Testing seven moments of three qubits

X, Y, Z are Pauli matrices. Does any state have these means?
  (a) ⟨X₂⟩ = 0.1, ⟨Z₁⟩ = 0.2, ⟨X₁Z₃⟩ = −0.7, ⟨Z₁X₂⟩ = 0.1, ⟨Z₂Z₃⟩ = 0.5, ⟨X₁X₂Z₃⟩ = 0.4, ⟨Z₁Z₂Z₃⟩ = 0.9
  (b) ⟨X₂⟩ = −0.4, ⟨Z₁⟩ = −0.1, ⟨X₁Z₃⟩ = −0.2, ⟨Z₁X₂⟩ = 0, ⟨Z₂Z₃⟩ = 0.5, ⟨X₁X₂Z₃⟩ = −0.7, ⟨Z₁Z₂Z₃⟩ = 0.2
  (c) ⟨X₂⟩ = −0.6, ⟨Z₁⟩ = 0.6, ⟨X₁Z₃⟩ = 0.1, ⟨Z₁X₂⟩ = 0.4, ⟨Z₂Z₃⟩ = 0.4, ⟨X₁X₂Z₃⟩ = −0.1, ⟨Z₁Z₂Z₃⟩ = 0.4
  (d) ⟨X₂⟩ = 0.4, ⟨Z₁⟩ = 0.8, ⟨X₁Z₃⟩ = −0.1, ⟨Z₁X₂⟩ = 0.4, ⟨Z₂Z₃⟩ = −0.9, ⟨X₁X₂Z₃⟩ = −0.5, ⟨Z₁Z₂Z₃⟩ = −0.9

(a) For A = x₁ + x₂·X₂ + x₃·Z₁X₂ + x₄·X₁Z₃ + x₅·iY₂Z₃ with real x, every state has ⟨A†A⟩ = xᵀMx ≥ 0. Here Mᵢⱼ is the real part of ⟨Oᵢ†Oⱼ⟩, for the operators O in A:
  M₁₁ = 1; M₁₂ = ⟨X₂⟩; M₁₃ = ⟨Z₁X₂⟩; M₁₄ = ⟨X₁Z₃⟩; M₁₅ = 0
  M₂₂ = 1; M₂₃ = ⟨Z₁⟩; M₂₄ = ⟨X₁X₂Z₃⟩; M₂₅ = −⟨Z₂Z₃⟩
  M₃₃ = 1; M₃₄ = 0; M₃₅ = −⟨Z₁Z₂Z₃⟩
  M₄₄ = 1; M₄₅ = 0
  M₅₅ = 1
With the given numbers, M = [[1, 0.1, 0.1, −0.7, 0], [0.1, 1, 0.2, 0.4, −0.5], [0.1, 0.2, 1, 0, −0.9], [−0.7, 0.4, 0, 1, 0], [0, −0.5, −0.9, 0, 1]]. No principal 2 × 2 minor is negative. Completing squares,
  10xᵀMx = (1/10)(−7x₁ + 4x₂ + 10x₄)² + (1/10)(−5x₂ − 9x₃ + 10x₅)² + (1/190)(10x₁ − 25x₂ + 19x₃)² + (1/5890)(243x₁ + 124x₂)² − (169/31)x₁².

The squared forms are independent, so a negative coefficient makes xᵀMx negative for some x, and no state has these means. For example, A = 1 − X₂ − 2Z₁X₂ + X₁Z₃ − 2iY₂Z₃ demands 11 − 2⟨X₂⟩ − 4⟨Z₁X₂⟩ + 2⟨X₁Z₃⟩ + 4⟨Z₁⟩ − 2⟨X₁X₂Z₃⟩ − 4⟨Z₂Z₃⟩ − 8⟨Z₁Z₂Z₃⟩ ≥ 0, but 11 − 2·0.1 − 4·0.1 + 2·(−0.7) + 4·0.2 − 2·0.4 − 4·0.5 − 8·0.9 = −0.2.

(b) With the given numbers, M = [[1, −0.4, 0, −0.2, 0], [−0.4, 1, −0.1, −0.7, −0.5], [0, −0.1, 1, 0, −0.2], [−0.2, −0.7, 0, 1, 0], [0, −0.5, −0.2, 0, 1]]. Completing squares,
  10xᵀMx = (2/5)(5x₁ − 2x₂ − x₄)² + (3/80)(−13x₂ + 16x₄)² + (1/10)(−x₂ + 10x₃ − 2x₅)² + (1/60)(−13x₂ + 24x₅)² − (41/48)x₂².

No state has these means: A = 2 + 3X₂ + Z₁X₂ + 2X₁Z₃ + 2iY₂Z₃ demands 22 + 12⟨X₂⟩ + 4⟨Z₁X₂⟩ + 8⟨X₁Z₃⟩ + 6⟨Z₁⟩ + 12⟨X₁X₂Z₃⟩ − 12⟨Z₂Z₃⟩ − 4⟨Z₁Z₂Z₃⟩ ≥ 0, but 22 + 12·(−0.4) + 8·(−0.2) + 6·(−0.1) + 12·(−0.7) − 12·0.5 − 4·0.2 = −0.2.

(c) With the given numbers, M = [[1, −0.6, 0.4, 0.1, 0], [−0.6, 1, 0.6, −0.1, −0.4], [0.4, 0.6, 1, 0, −0.4], [0.1, −0.1, 0, 1, 0], [0, −0.4, −0.4, 0, 1]]. Completing squares,
  10xᵀMx = (2/5)(−2x₂ − 2x₃ + 5x₅)² + (1/10)(x₁ − x₂ + 10x₄)² + (2/105)(10x₁ + 11x₂ + 21x₃)² + (1679/210)(x₁ − x₂)² − 2x₂².

No state has these means: A = 1 + X₂ − Z₁X₂ demands 3 + 2⟨X₂⟩ − 2⟨Z₁X₂⟩ − 2⟨Z₁⟩ ≥ 0, but 3 + 2·(−0.6) − 2·0.4 − 2·0.6 = −0.2.

(d) With the given numbers, M = [[1, 0.4, 0.4, −0.1, 0], [0.4, 1, 0.8, −0.5, 0.9], [0.4, 0.8, 1, 0, 0.9], [−0.1, −0.5, 0, 1, 0], [0, 0.9, 0.9, 0, 1]]. Completing squares,
  10xᵀMx = (1/10)(−x₁ − 5x₂ + 10x₄)² + (1/10)(9x₂ + 9x₃ + 10x₅)² + (1/190)(40x₁ − x₂ + 19x₃)² + (1/53390)(281x₁ + 705x₂)² − (2786/281)x₂².

No state has these means: A = 1 − 2X₂ − Z₁X₂ − X₁Z₃ + 2iY₂Z₃ demands 11 − 4⟨X₂⟩ − 2⟨Z₁X₂⟩ − 2⟨X₁Z₃⟩ + 4⟨Z₁⟩ + 4⟨X₁X₂Z₃⟩ + 8⟨Z₂Z₃⟩ + 4⟨Z₁Z₂Z₃⟩ ≥ 0, but 11 − 4·0.4 − 2·0.4 − 2·(−0.1) + 4·0.8 + 4·(−0.5) + 8·(−0.9) + 4·(−0.9) = −0.8.